Grand potential of free fermions on the edge-decorated honeycomb lattice at T = 1/4

The infinite edge-decorated honeycomb lattice has sites A to E in each cell (r₁,r₂). The bonds are A–B, A–C, A–E(0,−1), B–D(−1,0), C–D, D–E and their translates, where a bare letter means cell 0. Spinless fermions hop with the one-particle matrix h, whose elements are −1 on every bond, at zero chemical potential. With Boltzmann's constant 1, bound W = −T ln 2 − Ω, where Ω is the grand potential per site.

Bounds are rounded outwards (lower ones down, upper ones up), and the gaps between them come from the printed numbers.

Over h's eigenvalues ε, Ω = ⟨ε⟩/2 − T⟨ln 2cosh(ε/2T)⟩. So W is the mean of g(x) = (1/4) ln cosh(2√x) over the spectrum of x = h². As a sum of T ln(1 + x/ν²) over Matsubara frequencies ν, g has derivatives of alternating sign. The absolute entries of h map the site weights (5, 4, 4, 5, 4) to (12, 10, 10, 12, 10), at most 5/2 times as much, so x ≤ 25/4.

Summing the squares in a row of hᵏ gives the diagonal of h²ᵏ.
At A and D, h²: 3×1² = 3; h⁴: 3² + 3×1² = 12; h⁶: 3×4² + 6×1² = 54; h⁸: 12² + 3×6² + 6×1² = 258.
At B, C and E, h²: 2×1² = 2; h⁴: 2² + 4×1² = 8; h⁶: 2×4² + 4×1² = 36; h⁸: 8² + 4×5² + 8×1² = 172.

For k = 0, 1, …, the moments mₖ = ⟨xᵏ⟩ begin 1, 12/5, 48/5, 216/5, 1032/5, 5112/5, 25968/5, 134496/5. The means of (25/4 − x)xᵏ begin 77/20, 27/5, 84/5, 318/5, 1338/5, 5982/5.

A Gauss, Radau or Lobatto rule replaces the spectrum by a few weighted nodes with the same moments up to order K, fixing none, one or both ends of x's range as nodes. The others are the roots of a polynomial that is orthogonal under the weight which vanishes at those ends. The rule integrates a Hermite interpolant of g, whose remainder has one sign, so rules with a node at 0 give lower bounds and the others upper bounds.
K = 1: Lobatto gives (77/125) g(0) + (48/125) g(25/4), so W ≥ 0.413.
   Gauss gives g(12/5), so W ≤ 0.602.
K = 2: Radau gives (2/5) g(0) + (3/5) g(4), so W ≥ 0.496.
   Radau gives 0.7942 g(108/77) + 0.2058 g(25/4) ≈ 0.334 + 0.222, so W ≤ 0.556.
K = 3: Lobatto gives (296/875) g(0) + 0.5530 g(28/9) + 0.1087 g(25/4) ≈ 0 + 0.392 + 0.117, so W ≥ 0.509.
   Gauss, from the roots of 4x² − 21x + 12, gives 0.55704 g((21 − √249)/8) + 0.4430 g((21 + √249)/8) ≈ 0.1339 + 0.3982, so W ≤ 0.533.
K = 4: Radau, from the roots of x² − 7x + 10, gives (7/25) g(0) + (2/5) g(2) + (8/25) g(5) ≈ 0 + 0.2139 + 0.3023, so W ≥ 0.5162.
   Radau, from the roots of 592x² − 2569x + 1020, gives 0.4786 g(0.4421) + 0.45492 g(3.8975) + 0.06646 g(25/4) ≈ 0.08427 + 0.37026 + 0.07156, so W ≤ 0.5261.
K = 5: Lobatto, from the roots of 85x² − 523x + 626, gives 0.2591 g(0) + 0.35034 g(1.6273) + 0.35425 g(4.5256) + 0.03627 g(25/4) ≈ 0 + 0.16328 + 0.31544 + 0.03905, so W ≥ 0.5177.
   Gauss, from the roots of 7x³ − 57x² + 112x − 24, gives 0.3863 g(0.2436) + 0.354564 g(2.71524) + 0.2591 g(5.184) ≈ 0.04095 + 0.23081 + 0.25007, so W ≤ 0.5219.
K = 6: Radau, from the roots of 2x³ − 21x² + 65x − 54, gives (11/45) g(0) + 0.296919 g(1.32958) + 0.2870243 g(3.73849) + 0.1716123 g(5.43194) ≈ 0 + 0.120466 + 0.227777 + 0.170250, so W ≥ 0.5184.
   Radau, from the roots of 10139x³ − 71397x² + 113780x − 15528, gives 0.336057 g(0.15036) + 0.323598 g(2.1468) + 0.313806 g(4.7447) + 0.0265387 g(25/4) ≈ 0.0231 + 0.1812 + 0.2874 + 0.0286, so W ≤ 0.5203.

Gaps are relative to the last row's midpoint, W ≈ 0.519, and some odd K are skipped.
K | W ≥ | W ≤ | gap/W
6 | 0.5184 | 0.5203 | 0.37%
7 | 0.51871 | 0.51945 | 0.14%
8 | 0.51890 | 0.51926 | 0.069%
10 | 0.518984 | 0.519058 | 0.014%
12 | 0.519001 | 0.519018 | 0.0033%
14 | 0.5190057 | 0.5190095 | 0.00073%
16 | 0.51900670 | 0.51900758 | 0.00017%
17 | 0.51900684 | 0.51900726 | 8.1×10⁻⁵%
These rules and 20 exact moments took 0.2 s. The high-temperature series begins 6/5 − 16/5 + 384/25 − 46784/525 ≈ −75.75, with growing terms. At K = 8, knowing only x ≤ 25/2 gives W ≤ 0.51936, and having no ceiling W ≤ 0.51945, which multiply the gap by 1.3 and 1.5.

The derivatives of ½√x tanh(√x/2T) and of √x alternate too. At K = 17, the first gives the energy −0.6471469 ≤ ⟨H − μN⟩ ≤ −0.6471423 per site, hence for the entropy s = (⟨H − μN⟩ − Ω)/T, 0.180586 ≤ s ≤ 0.180608. The second gives −0.6596 ≤ Ω ≤ −0.6538 at T = 0.